The low levels of HeH₁₀¹¹⁺ as a centred pentagonal prism

Nucleus 1 (charge 2) is at (0,0,0); nuclei 2–6 (charge 1) are at height z = 1.44, 1.02 from the z axis, at azimuths 0°, 72°, …, 288°; nuclei 7–11 (charge 1) are at height z = −1.44, 1.02 from the z axis, at azimuths 0°, 72°, …, 288°. They are held fixed. An electron in ℝ³, at distances r₁, …, r₁₁ from them, has H = −½Δ − 2/r₁ − 1/r₂ − … − 1/r₁₁ in atomic units. Which levels lie below −4.805, and in what order?

Bounds are rounded outwards (lower ones down, upper ones up). Gaps come from the printed bounds.

The point group D₅h makes the sites within {2–11} equivalent. Its 8 symmetry sectors are named here by a function that belongs to each, about the centroid, (s) being the invariant one and φ the azimuth; (x,y), (xy), (xz) and (xyz) are 2-fold. The second level of (s) is called 2(s). One s orbital on each of the 11 sites spans 2×(s), (x,y), (z), (xy), (xz) and (xyz), and the 33 p orbitals span 2×(s), 4×(x,y), 3×(z), 3×(xy), 3×(xz), 3×(xyz), (sin 5φ) and (z sin 5φ).

The table gives the distances Rᵢⱼ and, from their unrounded values, the potential of the other charges Zⱼ and ⟨H⟩ (rounded up) in each nucleus's own 1s orbital.
site | to 1 | to 2–11 | Σ Zⱼ/Rᵢⱼ | 1s energy
1 | – | 1.76 (×10) | 5.67 | −7.64
2 | 1.76 | 1.20 (×2), 1.94 (×2), 2.88, 3.12 (×2), 3.47 (×2) | 5.40 | −5.39

By Birman–Schwinger, the levels below −(3.1)²/2 are as many as the eigenvalues above 3.1 of Σ ZᵢPᵢₙ/n, where Zᵢ is site i's charge and Pᵢₙ projects on its shell n of Sturmians (hydrogen orbitals with exponent 3.1) in the inner product of −½Δ + 4.805. Past shell N, replacing 1/n by 0 can only lower that count, and by 1/(N+1) only raise it. The larger count is finite once 12/(N+1) < 3.1, from N = 3 on. Interval arithmetic gives these numbers of levels in each sector, and of states in all:
N | (s) | (x,y) | (z) | (xz) | others | states | time
2 | ≥0 | ≥0 | ≥0 | ≥0 | ≥0 | ≥0 | 8 ms
3 | 1–10 | 0–8 | 0–9 | 0–7 | 0–15 | 1–77 | 20 ms
4 | 1–3 | 0–2 | 1–2 | 0–1 | 0–2 | 2–15 | 30 ms
6 | 2 | 1 | 1 | 0–1 | 0 | 5–7 | 50 ms
8 | 2 | 1 | 1 | 1 | 0 | 7 | 0.2 s
So exactly 7 states, not counting spin, lie below −4.805.

Moving the exponent from 3.1 until a count changes encloses each level E.
level | N=4 (50 ms) | N=8 (0.2 s) | N=13 (2.4 s) | functions | last gap/(−E)
1(s) | [−8.48, −6.19] | [−7.76, −7.63] | [−7.718, −7.687] | 528 | 0.4%
2(s) | [−6.98, −3.93] | [−5.99, −5.83] | [−5.951, −5.919] | 528 | 0.5%
1(x,y) | [−6.28, −4.21] | [−5.667, −5.593] | [−5.6529, −5.6448] | 910 | 0.1%
1(z) | [−7.11, −4.80] | [−6.506, −6.451] | [−6.4933, −6.4842] | 515 | 0.1%
1(xz) | [−6.16, −3.35] | [−5.27, −5.10] | [−5.236, −5.219] | 892 | 0.3%
Of 9 pairs of levels in different sectors, these columns order 1, 9 and 9. N = 13 proves 1(s) < 1(z) < 2(s) < 1(x,y) < 1(xz).

The first excitation, to 1(z), costs between 1.19 and 1.24.

With all lengths times 2, N = 13 gives 1(s) in [−4.92, −4.74], 1(z) in [−3.653, −3.635], 2(s) in [−3.599, −3.559], 1(x,y) in [−3.346, −3.323] and 1(xz) in [−3.261, −3.222]. So these levels have the same order at both sizes.